Lower bounds from smaller clusters, for charges (+5, −1, −2, −1, −1) of masses (10, 3, 2, 1.5, 1) in a plane

Five point charges move in a continuous plane, with H = Σ pᵢ²/2mᵢ + Σᵢ<ⱼ qᵢqⱼ/rᵢⱼ and ħ = 1. Particles 1 to 5 have charges +5, −1, −2, −1, −1 and masses 10, 3, 2, 1.5, 1. E is the bottom of the spectrum, at zero total momentum. Labels such as 12 name groups of particles. Bound E by splitting H.

Bounds are rounded outwards (lower ones down, upper ones up). Gaps, and percentages of them, come from the printed numbers.

If H is split into pieces, E is at least the sum of their ground energies. An attraction −g/r with kinetic energy νk²/2, where the momentum k is conjugate to the separation, has the ground energy −2g²/ν. An isolated pair has ν = 1/mᵢ + 1/mⱼ:
attracting pairs | g | ν | energy alone
12 | 5 | 13/30 | −115.4
13 | 10 | 0.6 | −333.3
14 | 5 | 23/30 | −65.22
15 | 5 | 1.1 | −45.45

Drop the repulsions (23, 24, 25, 34, 35, 45) and divide each particle's kinetic energy equally among its attractions. Rounded down, the pairs get ν₁₂ = 0.3583; ν₁₃ = 0.525; ν₁₄ = 0.6916; ν₁₅ = 1.025, so E ≥ −2[25/0.3583 + 100/0.525 + 25/0.6916 + 25/1.025] ≥ −641.6. Better, particle 1 gives all to 13. Then ν₁₂ = 1/3; ν₁₃ = 0.6; ν₁₄ = 2/3; ν₁₅ = 1, and E ≥ −2[25/(1/3) + 100/0.6 + 25/(2/3) + 25/1] ≥ −608.4.

At zero total momentum p₁ can be eliminated, and any combination Σcₙpₙ with cⱼ − cᵢ = 1 (and c₁ = 0) is conjugate to the separation of i and j. A semidefinite program picks
k₁₂ = p₂ + 0.061p₃ + 0.135p₄ + 0.149p₅, ν₁₂ = 0.422
k₁₃ = 0.122p₂ + p₃ + 0.134p₄ + 0.14p₅, ν₁₃ = 0.597
k₁₄ = 0.043p₂ + 0.021p₃ + p₄ + 0.063p₅, ν₁₄ = 0.746
k₁₅ = 0.023p₂ + 0.011p₃ + 0.031p₄ + p₅, ν₁₅ = 1.075
To three decimals, Σνk² is 0.433p₂² + 0.599p₃² + 0.765p₄² + 1.099p₅² + 0.199p₂·p₃ + 0.199p₂·p₄ + 0.2p₂·p₅ + 0.199p₃·p₄ + 0.2p₃·p₅ + 0.2p₄·p₅, and twice the kinetic energy is 0.433p₂² + 0.6p₃² + 0.767p₄² + 1.1p₅² + 0.2p₂·p₃ + 0.2p₂·p₄ + 0.2p₂·p₅ + 0.2p₃·p₄ + 0.2p₃·p₅ + 0.2p₄·p₅. Unrounded, the latter minus the former is positive semidefinite. So E ≥ −2[25/0.422 + 100/0.597 + 25/0.746 + 25/1.075] ≥ −567.1.

A triple can also keep part of a repulsion. Each takes a positive part of the kinetic form, which fixes its three ν (rounded here, with their shares of the isolated values; the rest of each is spent in triples that lack that pair). Its energy is at least inf (hφ)/φ for its Hamiltonian h and any φ > 0 (Barta). Here log φ is a polynomial of 255 terms in compactified distances, and Bernstein expansions verify the infimum. With optimized shares:
123: potential −3.6/r₁₂ − 5.8/r₁₃ + 2/r₂₃, with ν₁₂ = 0.2935 (68%), ν₁₃ = 0.3448 (57%), ν₂₃ = 0.4726 (57%). Its pair 13 alone would have −195.1, and the triple is above −226.59.
124: potential −0.9/r₁₂ − 1.5/r₁₄ + 1/r₂₄, with ν₁₂ = 0.08869 (20%), ν₁₄ = 0.25308 (33%), ν₂₄ = 0.22095 (22%). Its pair 12 alone would have −18.27, and the triple is above −22.47.
125: potential −0.5/r₁₂ − 1.35/r₁₅ + 1/r₂₅, with ν₁₂ = 0.05024 (12%), ν₁₅ = 0.32070 (29%), ν₂₅ = 0.28534 (21%). Its pair 15 alone would have −11.37, and the triple is above −11.49.
134: potential −2.8/r₁₃ − 2.8/r₁₄ + 2/r₃₄, with ν₁₃ = 0.1698 (28%), ν₁₄ = 0.3649 (48%), ν₃₄ = 0.4075 (35%). Its pair 13 alone would have −92.34, and the triple is above −98.78.
135: potential −1.4/r₁₃ − 2.45/r₁₅ + 2/r₃₅, with ν₁₃ = 0.08537 (14%), ν₁₅ = 0.39775 (36%), ν₃₅ = 0.40751 (27%). Its pair 13 alone would have −45.92, and the triple is above −47.90.
145: potential −0.7/r₁₄ − 1.2/r₁₅ + 1/r₄₅, with ν₁₄ = 0.1445 (19%), ν₁₅ = 0.3703 (34%), ν₄₅ = 0.3840 (23%). Its pair 15 alone would have −7.78, and the triple is above −7.90.
So E ≥ −226.59 − 22.47 − 11.49 − 98.78 − 47.90 − 7.90 ≥ −415.2.

From above, 300 correlated Gaussians give E ≤ −409.8, in ball arithmetic. Relative to that energy:
pieces | E ≥ | gap | seconds
pairs, equal shares | −641.6 | 57% | –
pairs, tuned shares | −608.4 | 48% | –
pairs, mixed momenta | −567.1 | 38% | 0.03
triples | −415.2 | 1.3% | 170
Thus −415.2 ≤ E ≤ −409.8, from the row for triples. Triples close 97% of the gap that pairs leave.

The rest is uncertified. The triples' own trial energies add up to −412.8, so up to about 44% of their gap comes from bounding them, and the rest from the splitting. With the repulsions dropped, the best triples would give about −565. In the Gaussian state the repulsion is 51.6 (23), 11.0 (24), 6.08 (25), 25.0 (34), 13.0 (35) and 4.72 (45), or 71% of the pairs' gap of 157.3. Each triple's mean in that state exceeds its bound. The last column is the loss, relative to |E|, of the best splitting without that triple and its copies.
triple | mean | excess, over all copies | loss without it
123 | −225.16 | 1.43 | 14%
124 | −21.65 | 0.82 | 2.9%
125 | −10.96 | 0.53 | 1.8%
134 | −97.53 | 1.25 | 7.8%
135 | −47.20 | 0.70 | 5.0%
145 | −7.33 | 0.57 | 1.2%

The relaxations' optimal ⟨1/r⟩, beside the Gaussian state's:
pairs | coupling | pairs' optimum | triples' optimum | Gaussians
12 | −5 | 47.4 | 36 | 36.3
13 | −10 | 67.0 | 64 | 64.3
14 | −5 | 26.8 | 15 | 14.3
15 | −5 | 18.6 | 7.8 | 6.95
23 | +2 | dropped | 25 | 25.8
24 | +1 | dropped | 10 | 11.0
25 | +1 | dropped | 6.0 | 6.08
34 | +2 | dropped | 12 | 12.5
35 | +2 | dropped | 6.8 | 6.49
45 | +1 | dropped | 4.2 | 4.72